A three-state model of the number of promoted electrons in triplet GaB, bounded by hand

GaB has a bond of 2.25 Å, with z pointing from Ga to B. Take the Coulomb Hamiltonian Ĥ of 6 electrons (30 more are frozen) in 8 orbitals: 8σ² 9σ² 10σ¹ 4π¹ of Hartree–Fock (ROHF) in cc-pVTZ, and the 4 virtual combinations closest to the STO-3G space. A is the number of promoted electrons, the total occupation of the orbitals that ROHF leaves empty.

Keep only the ROHF determinant Φ and the normalized parts 8σ 9σ → 4π 5π of ĤΦ and 9σ 4π → 10σ 5π of ĤΦ. In that order, rounding defines a finite model. With rows separated by semicolons, the energy above Φ's, in 0.01 Eh, is
H = [0, 8, 3; 8, 74, 0; 3, 0, 28],
and A = 0.1B, with
B = [0, 0, 0; 0, 17, 0; 0, 0, 10].
Enclose ⟨B⟩ in the lowest eigenvector ψ of H, whose eigenvalue is E₀. Bounds are rounded outwards.

The bounds on s² and 2sΔ, and the second proof's energy U, are rounded up before they are used. Widths and the percentage come from the printed numbers.

Without its first row and column, H has Gershgorin discs that start at 74 and 28. By interlacing, its second eigenvalue is at least β = 28. The discs of B give 0 ≤ B ≤ 17. A trial vector with mean energy U and variance σ² is within an angle of ψ whose sine s obeys s² ≤ σ²/(σ² + (β − U)²). If B has mean b and variance Δ² in it, splitting ψ along and across it gives b − 2sΔ − s²(b − 0) ≤ ⟨B⟩ ≤ b + 2sΔ + s²(17 − b).

Φ itself has U = b = 0, σ² = 8² + 3² = 73 and Δ² = 0. So s² ≤ 73/(73 + 28²) ≈ 0.0852, 2sΔ ≤ 0, and ⟨B⟩ lies in [0.0, 1.5].

First-order perturbation theory gives (1, −8/74, −3/28), and 20 times that rounds to v = (20, −2, −2). Then v·v = 408, Hv = (−22, 12, 4) and Bv = (0, −34, −20), so U = −472/408 ≈ −1.156863, σ² = 644/408 − U² ≈ 0.24010, b = 108/408 ≈ 0.265 and Δ² = 1556/408 − b² ≈ 3.744. So s² ≤ 0.24010/(0.24010 + 29.157²) ≈ 0.000283, 2sΔ ≤ 0.0651, and ⟨B⟩ lies in [0.19, 0.34].

Correcting each entry but the first by its residual over H_ii − U gives (20, −2 − 9.7/75.2, −2 − 1.7/29.2), and 5 times that rounds to v = (100, −11, −10). Then v·v = 10221, Hv = (−118, −14, 20) and Bv = (0, −187, −100), so U = −11846/10221 ≈ −1.1589864, σ² = 14520/10221 − U² ≈ 0.077355, b = 3057/10221 ≈ 0.299 and Δ² = 44969/10221 − b² ≈ 4.310. So s² ≤ 0.077355/(0.077355 + 29.159²) ≈ 9.10×10⁻⁵, 2sΔ ≤ 0.0397, and ⟨B⟩ lies in [0.259, 0.341].

Correcting each entry but the first by its residual over H_ii − U gives (100, −11 + 26.7/75.2, −10 − 8.4/29.2), and 5 times that rounds to v = (500, −53, −51). Then v·v = 255410, Hv = (−577, 78, 72) and Bv = (0, −901, −510), so U = −296306/255410 ≈ −1.16011902, σ² = 344197/255410 − U² ≈ 0.0017492, b = 73763/255410 ≈ 0.289 and Δ² = 1071901/255410 − b² ≈ 4.113. So s² ≤ 0.0017492/(0.0017492 + 29.16²) ≈ 2.06×10⁻⁶, 2sΔ ≤ 0.00583, and ⟨B⟩ lies in [0.282, 0.295].

A second proof needs no gap. If H + λB − L is positive, its mean in ψ gives λ⟨B⟩ ≥ L − E₀ ≥ L − U, with U = −1.16011 from the last v. Each L is just under the lowest eigenvalue of H + λB, found numerically, at the best of 12 round λ of each sign. For λ = 0.02 and L = −1.15435 that matrix is [1.15435, 8, 3; 8, 75.49435, 0; 3, 0, 29.35435]. Eliminating from the last row up, exactly but shown rounded, leaves [0.847751, 8; 8, 75.49435], and finally 0.847751 − 8²/75.49435 ≈ 6×10⁻⁶. All pivots are positive, so ⟨B⟩ ≥ (−1.15435 + 1.16011)/0.02 = 0.288.

For λ = −0.02 and L = −1.16603 that matrix is [1.16603, 8, 3; 8, 74.82603, 0; 3, 0, 28.96603]. Eliminating from the last row up, exactly but shown rounded, leaves [0.855321, 8; 8, 74.82603], and finally 0.855321 − 8²/74.82603 ≈ 4×10⁻⁶. All pivots are positive, so ⟨B⟩ ≤ (−1.16603 + 1.16011)/(−0.02) = 0.296.

The second proof's interval is 1.6 times narrower than the first proof's best. Together they put ⟨B⟩ in [0.288, 0.295], and this model's ⟨A⟩ in [0.0288, 0.0295]. Diagonalization (uncertified) gives E₀ = −1.16016, a second eigenvalue of 28.3 against β = 28, and ⟨B⟩ = 0.292, of whose size the width is 2.4%. With all ³B₂ states of these orbitals, ⟨A⟩ would be 0.16; the bounds cover neither the truncation nor the rounding.